Density-matrix bounds for SbF⁻ as its bond stretches, (7e, 5o)

The bond length is set to r = 1.7, 2.03, 2.4, 2.9 and 3.5 Å. At each point H is the Coulomb Hamiltonian of 7 electrons in the 5 natural orbitals of a ²B₂ CASSCF/def2-SVP (core potential on Sb) solution, with 13 inner orbitals (6 a₁, 1 a₂, 4 b₁, 2 b₂) kept full. This finite model is defined by its integrals in double precision, and its lower bounds say nothing about the continuum.

Orbitals at 2.03 Å (C2v labels; main atomic weights):
1 (a₁): Sb 5sσ
2 (b₂): F 2pπ
3 (a₁): σ; F 2p 79%, Sb 5p 16%
4 (b₂): Sb 5pπ
5 (a₁): σ*; Sb 5p 56%, F 2p 11%, non-valence 26%

E(r) is H's lowest doublet eigenvalue, in millihartree (mEh) from −338.615 hartree. The correlation energy will mean its depth below Φ, the high-spin determinant of these orbitals with most weight in that state. How do the lower bounds hold up along this path, and what do they prove about its shape?

Energy bounds are rounded outwards (lower ones down, upper ones up). The gaps and percentages that follow come from the printed numbers, and are rounded up where marked ≤.

⟨H⟩ is linear in the one- and two-electron density matrices (the moments), so its minimum under conditions that every state obeys is a lower bound, here certified in interval arithmetic. The minimizing moments are called the optimum. With annihilators a, occupations n = a†a and their total N, ⟨B†B⟩ ≥ 0 for any linear combination B of monomials aa (D), a†a† (Q) or a†a (G). For aaa (T1) or a†aa (T2), the three-electron terms cancel in ⟨B†B + BB†⟩ ≥ 0. With S_z = S = 1/2, the sum rules are ⟨X(N↑ − 4)⟩ = ⟨X(N↓ − 3)⟩ = ⟨XS₊⟩ = 0 for X = 1 or a†a.

Full CI gives the trial state Ψ (²B₂), which is numerically exact, so the gaps below are the lower bounds' own slack.
r | natural occupations | weight of Φ | correlation energy | E ≤
1.7 Å | 2.00 2.00 1.99 1.00 0.01 | 0.99 | 19.5 | 35.225
2.03 Å | 2.00 2.00 1.97 1.00 0.03 | 0.99 | 24.7 | −24.981
2.4 Å | 2.00 2.00 1.96 1.00 0.05 | 0.98 | 30.4 | −3.521
2.9 Å | 2.00 2.00 1.91 1.00 0.09 | 0.95 | 40.2 | 38.999
3.5 Å | 2.00 2.00 1.58 1.00 0.42 | 0.76 | 109 | 72.668

Lower bounds, with each gap as a share of the correlation energy:
r | DQ | DQG | DQG+T1 | DQG+T1+T2
1.7 Å | 20.79 (74%) | 35.131 (0.48%) | 35.216 (0.046%) | 35.224 (≤ 0.0052%)
2.03 Å | −43.19 (74%) | −25.118 (0.55%) | −25.005 (0.097%) | −24.982 (≤ 0.0041%)
2.4 Å | −24.2 (68%) | −3.707 (0.61%) | −3.573 (0.17%) | −3.522 (≤ 0.0033%)
2.9 Å | 16.1 (57%) | 38.738 (0.65%) | 38.916 (0.21%) | 38.998 (≤ 0.0025%)
3.5 Å | 24.6 (44%) | 72.509 (0.15%) | 72.539 (0.12%) | 72.667 (≤ 0.00092%)
mean seconds | 0.03 | 0.06 | 0.1 | 0.4

Next is the DQG optimum, uncertified. An eigenvalue is the least value of a condition's mean square over B with coefficients of norm 1 (– if above −10⁻⁵).
r | DQG gap | largest difference from Ψ's occupations | T1 eigenvalue | T2 eigenvalue | gap closed by T1
1.7 Å | 0.094 | 0.0003 | −0.00018 | −0.00030 | 90%
2.03 Å | 0.137 | 0.0005 | −0.00029 | −0.00046 | 82%
2.4 Å | 0.186 | 0.0008 | −0.00063 | −0.0010 | 72%
2.9 Å | 0.261 | 0.0013 | −0.0011 | −0.0019 | 68%
3.5 Å | 0.159 | 0.0018 | −0.00039 | −0.0016 | 19%

At 2.03 Å, Ψ has the leading weights |22210⟩ 0.986, |22012⟩ 0.011, |21121⟩ 0.0021 (digits are occupations of that point's natural orbitals, in order). The DQG optimum violates T2, for example on orbitals 1 [Sb 5sσ], 2 [F 2pπ], 3 [σ], 4 [Sb 5pπ] and 5 [σ*]. Take B₁ = a†₁↑a₅↓a₄↓, B₂ = a†₃↑a₂↓a₁↓ and B₃ = a†₅↑a₄↓a₁↓, with {B₁†, B₂} = 0 (braces are anticommutators).
rounded mean of | Ψ | DQG
{B₁†, B₁} = (1−n₁↑)n₄↓n₅↓ + n₁↑(1−n₄↓)(1−n₅↓) = n₁↑ − n₁↑n₄↓ − n₁↑n₅↓ + n₄↓n₅↓ | 0.98570 | 0.98587
{B₂†, B₂} = n₁↓n₂↓(1−n₃↑) + (1−n₁↓)(1−n₂↓)n₃↑ | 0.01156 | 0.01179
{B₃†, B₃} = n₁↓n₄↓(1−n₅↑) + (1−n₁↓)(1−n₄↓)n₅↑ | 0.00121 | 0.00114
{B₁†, B₃} = [n₄↓ + (1−n₄↓)]a†₅↑a†₅↓a₁↓a₁↑ = a†₅↑a†₅↓a₁↓a₁↑ | −0.01767 | −0.01980
{B₂†, B₃} = [n₁↓ + (1−n₁↓)]a†₂↓a†₅↑a₄↓a₃↑ = a†₂↓a†₅↑a₄↓a₃↑ | −0.00319 | −0.00331
For B = B₁ + 10B₂ + 35B₃, the last column gives ⟨B†B + BB†⟩ = 0.98587 + 100×0.01179 + 1225×0.00114 − 70×0.01980 − 700×0.00331 = −0.14163, against 0.15405 in Ψ. Alone, this 3×3 block gives E ≥ −25.104, closing 10% of the gap.

That optimum also violates T1, for example on orbitals 1 [Sb 5sσ], 2 [F 2pπ], 3 [σ] and 5 [σ*]. Take B₁ = a₂↓a₁↓a₁↑, B₂ = a₃↓a₃↑a₂↓ and B₃ = a₅↓a₅↑a₂↓.
rounded mean of | Ψ | DQG
{B₁†, B₁} = n₁↑n₁↓n₂↓ + (1−n₁↑)(1−n₁↓)(1−n₂↓) = 1 − n₁↑ − n₁↓ − n₂↓ + n₁↑n₁↓ + n₁↑n₂↓ + n₁↓n₂↓ | 0.99724 | 0.99723
{B₂†, B₂} = n₂↓n₃↑n₃↓ + (1−n₂↓)(1−n₃↑)(1−n₃↓) | 0.98616 | 0.98587
{B₃†, B₃} = n₂↓n₅↑n₅↓ + (1−n₂↓)(1−n₅↑)(1−n₅↓) | 0.01178 | 0.01174
{B₁†, B₂} = [n₂↓ + (1−n₂↓)]a†₁↑a†₁↓a₃↓a₃↑ = a†₁↑a†₁↓a₃↓a₃↑ | 0.00188 | 0.00209
{B₁†, B₃} = [n₂↓ + (1−n₂↓)]a†₁↑a†₁↓a₅↓a₅↑ = a†₁↑a†₁↓a₅↓a₅↑ | −0.01767 | −0.01980
{B₂†, B₃} = [n₂↓ + (1−n₂↓)]a†₃↑a†₃↓a₅↓a₅↑ = a†₃↑a†₃↓a₅↓a₅↑ | −0.10625 | −0.10641
For B = B₁ + 5B₂ + 44B₃, the last column gives ⟨B†B + BB†⟩ = 0.99723 + 25×0.98587 + 1936×0.01174 + 10×0.00209 − 88×0.01980 − 440×0.10641 = −0.16928, against 0.17116 in Ψ. Alone, this 3×3 block gives E ≥ −25.109, closing 6.6% of the gap.

At 2.9 Å, where the DQG gap is largest in mEh, Ψ has the leading weights |22210⟩ 0.954, |22012⟩ 0.041, |22111⟩ 0.0017. The DQG optimum violates T2, for example on orbitals 1 [Sb 5sσ], 2 [F 2pπ], 3 [σ], 4 [Sb 5pπ] and 5 [σ*]. Take B₁ = a†₅↑a₂↓a₁↓, B₂ = a†₁↑a₄↓a₃↓ and B₃ = a†₁↑a₅↓a₂↓, with {B₁†, B₂} = 0.
rounded mean of | Ψ | DQG
{B₁†, B₁} = n₁↓n₂↓(1−n₅↑) + (1−n₁↓)(1−n₂↓)n₅↑ = n₅↑ + n₁↓n₂↓ − n₁↓n₅↑ − n₂↓n₅↑ | 0.9546 | 0.9553
{B₂†, B₂} = (1−n₁↑)n₃↓n₄↓ + n₁↑(1−n₃↓)(1−n₄↓) | 0.0411 | 0.0421
{B₃†, B₃} = (1−n₁↑)n₂↓n₅↓ + n₁↑(1−n₂↓)(1−n₅↓) | 0.0018 | 0.0011
{B₁†, B₃} = [n₂↓ + (1−n₂↓)]a†₁↑a†₁↓a₅↓a₅↑ = a†₁↑a†₁↓a₅↓a₅↑ | −0.0278 | −0.0348
{B₂†, B₃} = [(1−n₁↑) + n₁↑]a†₃↓a†₄↓a₅↓a₂↓ = a†₃↓a†₄↓a₅↓a₂↓ | 0.0061 | 0.0061
For B = B₁ − 3B₂ + 18B₃, the last column gives ⟨B†B + BB†⟩ = 0.9553 + 9×0.0421 + 324×0.0011 − 36×0.0348 − 108×0.0061 = −0.2210, against 0.2481 in Ψ. Alone, this 3×3 block gives E ≥ 38.804, closing 25% of the gap.

That optimum also violates T1, for example on orbitals 1 [Sb 5sσ], 2 [F 2pπ], 3 [σ] and 5 [σ*]. Take B₁ = a₂↓a₁↓a₁↑, B₂ = a₃↓a₃↑a₂↓ and B₃ = a₅↓a₅↑a₂↓.
rounded mean of | Ψ | DQG
{B₁†, B₁} = n₁↑n₁↓n₂↓ + (1−n₁↑)(1−n₁↓)(1−n₂↓) = 1 − n₁↑ − n₁↓ − n₂↓ + n₁↑n₁↓ + n₁↑n₂↓ + n₁↓n₂↓ | 0.9970 | 0.9976
{B₂†, B₂} = n₂↓n₃↑n₃↓ + (1−n₂↓)(1−n₃↑)(1−n₃↓) | 0.9557 | 0.9546
{B₃†, B₃} = n₂↓n₅↑n₅↓ + (1−n₂↓)(1−n₅↑)(1−n₅↓) | 0.0417 | 0.0409
{B₁†, B₂} = [n₂↓ + (1−n₂↓)]a†₁↑a†₁↓a₃↓a₃↑ = a†₁↑a†₁↓a₃↓a₃↑ | 0.0057 | 0.0071
{B₁†, B₃} = [n₂↓ + (1−n₂↓)]a†₁↑a†₁↓a₅↓a₅↑ = a†₁↑a†₁↓a₅↓a₅↑ | −0.0278 | −0.0348
{B₂†, B₃} = [n₂↓ + (1−n₂↓)]a†₃↑a†₃↓a₅↓a₅↑ = a†₃↑a†₃↓a₅↓a₅↑ | −0.1973 | −0.1971
For B = B₁ + 4B₂ + 20B₃, the last column gives ⟨B†B + BB†⟩ = 0.9976 + 16×0.9546 + 400×0.0409 + 8×0.0071 − 40×0.0348 − 160×0.1971 = −0.2400, against 0.3338 in Ψ. Alone, this 3×3 block gives E ≥ 38.787, closing 19% of the gap.

At 3.5 Å, Ψ has the leading weights |22210⟩ 0.759, |22012⟩ 0.177, |22111⟩ 0.061. The DQG optimum violates T2, for example on orbitals 2 [Sb 5sσ], 4 [Sb 5pπ] and 5 [σ*]. Take B₁ = a†₂↑a₅↓a₄↓ and B₂ = a†₅↑a₄↓a₂↓.
rounded mean of | Ψ | DQG
{B₁†, B₁} = (1−n₂↑)n₄↓n₅↓ + n₂↑(1−n₄↓)(1−n₅↓) = n₂↑ − n₂↑n₄↓ − n₂↑n₅↓ + n₄↓n₅↓ | 0.7699 | 0.7712
{B₂†, B₂} = n₂↓n₄↓(1−n₅↑) + (1−n₂↓)(1−n₄↓)n₅↑ | 0.0012 | 0.0005
{B₁†, B₂} = [n₄↓ + (1−n₄↓)]a†₅↑a†₅↓a₂↓a₂↑ = a†₅↑a†₅↓a₂↓a₂↑ | −0.0243 | −0.0291
In the last column the cross term's size exceeds the Cauchy–Schwarz limit √(0.7712×0.0005) = 0.0196. For B = B₁ + 19B₂, ⟨B†B + BB†⟩ = 0.7712 + 361×0.0005 − 38×0.0291 = −0.1541, against 0.2797 in Ψ. Alone, this 2×2 block, the better of two tried, gives E ≥ 72.519, closing 6.3% of the gap.

One point's lower bound and another's upper bound enclose E(3.5 Å) − E(2.03 Å), which the trial energies put at 97.649.
conditions | at least | at most | width over that
DQG | 72.509 − (−24.981) = 97.49 | 72.668 − (−25.118) = 97.786 | 0.30%
DQG+T1 | 72.539 − (−24.981) = 97.52 | 72.668 − (−25.005) = 97.673 | 0.16%
DQG+T1+T2 | 72.667 − (−24.981) = 97.648 | 72.668 − (−24.982) = 97.65 | 0.0020%
DQ proves that 2.03 Å is the lowest of these points in this orbital space.